A ladder of bounds on the lowest ¹A′, ³A′ and ³A″ levels of He₂H³⁺ (isosceles triangle with apex angle 120°, R = 2.5 bohr)

Two electrons move in the continuum around fixed nuclei: He(1) and H are each a distance R from He(2), at an angle of 120°, where R = 2.5. In atomic units Ĥ = h₁ + h₂ + 1/r₁₂, with h = −∇²/2 − 2/r_He(1) − 2/r_He(2) − 1/r_H. Energies omit the nuclear repulsion, 2/2.5 + 4/2.5 + 2/4.33 ≈ 2.862. The point group is Cs, with He(1) at (1.80, 0, 0), He(2) at (−0.62, −0.60, 0) and H at (−2.36, 1.20, 0). In each of the sectors ¹A′ (totally symmetric), ³A′ and ³A″ (transforming like z), the levels are E₀ ≤ E₁ ≤ …, with each multiplet counted once. Enclose E₀.

Bounds are rounded outwards (lower ones and ρ down, upper ones up). Percentage gaps come from the printed numbers.

The simplest bound unites the centres. With the hydrogen-like g_A = −∇²/2 − 5/r_A, h = (2/5)g_He(1) + (2/5)g_He(2) + (1/5)g_H, so dropping the repulsion and filling each g's shells gives at least −25 for singlets (1s²) and −15.625 for triplets (1s 2s). The states of h below −0.616 are counted by the eigenvalues above 1 of its Birman–Schwinger kernel. Expanding that in 1950 Sturmians, with a bound on the rest, shows that eigenvalue number 28 is at most 0.987, so there are only 27: 18×a′ + 9×a″. Gaussian orbitals |i⟩ approximate those, and 7×a′ + 2×a″ more allow for correlation. Bounds on their residuals prove h ≥ Σ eᵢ|i⟩⟨i| − 0.616(1 − P), where P projects on all 36. These are the main ones used below, with their radius about the centre of charge, their mean inverse distance from each kind of centre (which shows where they sit) and their e:

orbital | √⟨r²⟩ | ⟨1/r_He(1)⟩ | ⟨1/r_He(2)⟩ | ⟨1/r_H⟩ | e
1a′ | 1.29 | 0.65 | 1.71 | 0.37 | −3.2539
2a′ | 1.85 | 1.76 | 0.72 | 0.27 | −3.0109
3a′ | 2.44 | 0.30 | 0.55 | 0.93 | −1.8022
1a″ | 2.14 | 0.46 | 0.56 | 0.32 | −1.5840
4a′ | 2.0 | 0.60 | 0.62 | 0.39 | −1.5683
2a″ | 2.8 | 0.48 | 0.43 | 0.32 | −1.2164
3a″ | 3.2 | 0.31 | 0.38 | 0.33 | −1.0285

¹A′ has 25·26/2 (a′⊗a′) + 11·12/2 (a″⊗a″) = 391 configurations. ³A′ has 25·24/2 (a′⊗a′) + 11·10/2 (a″⊗a″) = 355 configurations. ³A″ has 25·11 (a′⊗a″) = 275 configurations. Without repulsion a configuration has its bare energy, the sum of its e. A state with an electron outside P is only known to lie above −3.2539 − 0.616 = −3.8699, a ceiling on every bound from these orbitals. Bazley's projection restores part of the repulsion: by Cauchy–Schwarz, 1/r₁₂ is at least the operator that is (Q r₁₂ Q)⁻¹ on a set Q of configurations and 0 elsewhere, so that replacement lowers every level.

Alone in Q, a configuration is lifted by 1/⟨r₁₂⟩, which is less than its true ⟨1/r₁₂⟩, while the others stay at their bare energies. The lowest few are:

sector | configuration | bare | ⟨r₁₂⟩ | bare + 1/⟨r₁₂⟩ | ⟨1/r₁₂⟩
¹A′ | (1a′)² | −3.2539 − 3.2539 = −6.5078 | 1.471 | −5.83 | 1.01
¹A′ | 1a′ 2a′ | −3.2539 − 3.0109 = −6.2648 | 1.725 | −5.69 | 0.900
¹A′ | (2a′)² | −3.0109 − 3.0109 = −6.0218 | 1.547 | −5.38 | 1.04
¹A′ | 1a′ 3a′ | −3.2539 − 1.8022 = −5.0561 | 2.518 | −4.66 | 0.519
³A′ | 1a′ 2a′ | −3.2539 − 3.0109 = −6.2648 | 2.582 | −5.88 | 0.418
³A′ | 1a′ 3a′ | −3.2539 − 1.8022 = −5.0561 | 2.640 | −4.68 | 0.443
³A′ | 1a′ 4a′ | −3.2539 − 1.5683 = −4.8222 | 2.292 | −4.39 | 0.518
³A′ | 2a′ 3a′ | −3.0109 − 1.8022 = −4.8131 | 3.505 | −4.53 | 0.332
³A″ | 1a′ 1a″ | −3.2539 − 1.5840 = −4.8379 | 2.385 | −4.42 | 0.493
³A″ | 2a′ 1a″ | −3.0109 − 1.5840 = −4.5949 | 2.584 | −4.21 | 0.454
³A″ | 1a′ 2a″ | −3.2539 − 1.2164 = −4.4703 | 2.877 | −4.12 | 0.412
³A″ | 1a′ 3a″ | −3.2539 − 1.0285 = −4.2824 | 3.244 | −3.97 | 0.360

With Q made of all configurations of the lowest orbitals (27 s in all), each sector's first two levels are bounded as follows:

orbitals | size of Q in ¹A′ | E₀ ≥ | E₁ ≥ | size of Q in ³A′ | E₀ ≥ | E₁ ≥ | size of Q in ³A″ | E₀ ≥ | E₁ ≥
1 | 1 | −6.2648 | −6.0218 | 0 | −6.2648 | −5.0561 | 0 | −4.8379 | −4.5949
2 | 3 | −5.9271 | −5.4681 | 1 | −5.8775 | −5.0561 | 0 | −4.8379 | −4.5949
3 | 6 | −5.9253 | −5.4621 | 3 | −5.8766 | −4.8222 | 0 | −4.8379 | −4.5949
4 | 7 | −5.9247 | −5.4612 | 3 | −5.8766 | −4.8222 | 3 | −4.4703 | −4.4190
6 | 16 | −5.9206 | −5.4408 | 10 | −5.8694 | −4.6824 | 5 | −4.4703 | −4.4182
9 | 31 | −5.9155 | −5.4302 | 22 | −5.8652 | −4.6815 | 14 | −4.4126 | −4.2824
13 | 61 | −5.9144 | −5.4249 | 48 | −5.8640 | −4.6740 | 30 | −4.4103 | −4.2147
27 | 216 | −5.9122 | −5.4156 | 189 | −5.8623 | −4.6719 | 162 | −4.4020 | −4.2078
31 | 286 | −5.9082 | −5.3973 | 255 | −5.8599 | −4.6688 | 210 | −4.3964 | −4.2051
36 | 391 | −5.9026 | −5.3559 | 355 | −5.8558 | −4.6667 | 275 | −4.3936 | −4.2022

For a normalized ψ of K symmetrized correlated Gaussians, λ = ⟨Ĥ⟩ is an upper bound and r = (Ĥ − λ)ψ is the residual. If λ < ρ ≤ E₁, then (Ĥ − E₀)(Ĥ − ρ) ≥ 0, which gives Temple's E₀ ≥ λ − ‖r‖²/(ρ − λ). Even with half its kinetic energy, h is certified to stay above −6. So with T the electrons' kinetic energy and any s > 0, Ĥ + c ≥ (T + s)/2 for c = 12 + s/2. Dividing the product by Ĥ + c discounts the residual's short wavelengths, and gives the weighted bound E₀ ≥ λ − μ(ρ + c)/(ρ − λ) for a certified μ ≥ 2⟨r|(T + s)⁻¹|r⟩. Both norms are rounded up far enough to cover the rounding of λ.

¹A′ has ρ = −5.356, s = 2 and c = 13:

K | λ | ‖r‖² | μ | Temple's bound | weighted bound | seconds
4 | −5.767 | 8.49 | 0.208 | −26.5 | −9.636 | 0.3
8 | −5.846 | 5.12 | 0.0437 | −16.3 | −6.528 | 0.5
16 | −5.866 | 3.14 | 0.0150 | −12.03 | −6.091 | 0.9
32 | −5.8720 | 1.51 | 0.00274 | −8.80 | −5.9126 | 1.8
64 | −5.87312 | 0.674 | 0.000347 | −7.18 | −5.87825 | 4.8
128 | −5.873245 | 0.220 | 3.61×10⁻⁵ | −6.299 | −5.873779 | 14
256 | −5.8732569 | 0.108 | 4.41×10⁻⁶ | −6.083 | −5.8733221 | 49

In the last row ρ − λ = 0.5172569, so the weighted bound subtracts 4.41×10⁻⁶·7.644/0.5172569 ≤ 0.0000652.

³A′ has ρ = −4.667, s = 2 and c = 13:

K | λ | ‖r‖² | μ | Temple's bound | weighted bound | seconds
4 | −5.743 | 7.92 | 0.169 | −13.11 | −7.052 | 0.2
8 | −5.814 | 4.40 | 0.0292 | −9.66 | −6.027 | 0.4
16 | −5.8263 | 2.17 | 0.00594 | −7.70 | −5.8690 | 0.9
32 | −5.82866 | 1.33 | 0.00110 | −6.98 | −5.83656 | 2.2
64 | −5.829068 | 0.505 | 0.000125 | −6.264 | −5.829965 | 5.5
128 | −5.8291130 | 0.186 | 1.30×10⁻⁵ | −5.990 | −5.8292063 | 14
256 | −5.8291171 | 0.0911 | 1.99×10⁻⁶ | −5.9076 | −5.8291314 | 50

In the last row ρ − λ = 1.1621171, so the weighted bound subtracts 1.99×10⁻⁶·8.333/1.1621171 ≤ 0.0000143.

³A″ has ρ = −4.203, s = 2 and c = 13:

K | λ | ‖r‖² | μ | Temple's bound | weighted bound | seconds
4 | −4.298 | 3.10 | 0.0804 | −37.0 | −11.744 | 0.3
8 | −4.348 | 2.81 | 0.0430 | −23.8 | −6.957 | 0.6
16 | −4.367 | 1.81 | 0.0153 | −15.5 | −5.188 | 1.3
32 | −4.374 | 0.988 | 0.00378 | −10.16 | −4.569 | 2.8
64 | −4.3760 | 0.602 | 0.000859 | −7.86 | −4.4197 | 7.6
128 | −4.37640 | 0.246 | 0.000191 | −5.80 | −4.38609 | 23
256 | −4.37647 | 0.0996 | 3.10×10⁻⁵ | −4.951 | −4.37805 | 80

In the last row ρ − λ = 0.17347, so the weighted bound subtracts 3.10×10⁻⁵·8.797/0.17347 ≤ 0.00158.

Here are the lower bounds together. In brackets is each one's gap to the best upper bound, relative to the ionization energy (the ion's ground energy, from a separate trial function, less this level's upper bound: −3.243 + 5.873 = 2.630 for ¹A′, −3.243 + 5.829 = 2.586 for ³A′, −3.243 + 4.376 = 1.133 for ³A″).

method | ¹A′ | ³A′ | ³A″
united centres | −25 (727%) | −15.625 (379%) | −15.625 (993%)
bare | −6.5078 (24%) | −6.2648 (17%) | −4.8379 (41%)
Bazley, one configuration | −6.2648 (15%) | −5.8775 (1.9%) | −4.5949 (19%)
Bazley, 36 orbitals | −5.9026 (1.1%) | −5.8558 (1.0%) | −4.3936 (1.5%)
Temple | −6.083 (8.0%) | −5.9076 (3.0%) | −4.951 (51%)
weighted | −5.8733221 (0.0025%) | −5.8291314 (0.00055%) | −4.37805 (0.14%)
E₀ ∈ | [−5.8733221, −5.8732569] | [−5.8291314, −5.8291171] | [−4.37805, −4.37647]

³A′ − ¹A′ is in [0.0441255, 0.0442050], and the first row whose bound on ³A′ proves that order is "Bazley, 36 orbitals". ³A″ − ¹A′ is in [1.4952069, 1.4968521], and the first row whose bound on ³A″ proves that order is "bare". Adding at least 2.861 for the centres puts ¹A′ above −3.013, at least 0.987 above separated ground-state He⁺ + He⁺ + H⁺ (−2 − 2 = −4). Adding at least 2.861 for the centres puts ³A′ above −2.969, at least 1.031 above separated ground-state He⁺ + He⁺ + H⁺. The lowest triplet is ³A′, as the same methods give ³A″ ≥ −4.37805. The last trial functions have these means, which are not bounds (Σ runs over the electrons, and equivalent centres are averaged):

state | kinetic energy | r₁₂ | 1/r₁₂ | Σ1/r_He(1) | Σ1/r_He(2) | Σ1/r_H
¹A′ | 3.768 | 2.53 | 0.449 | 2.317 | 2.406 | 0.644
³A′ | 4.052 | 2.66 | 0.404 | 2.409 | 2.413 | 0.641
³A″ | 2.399 | 2.81 | 0.411 | 1.230 | 2.033 | 0.660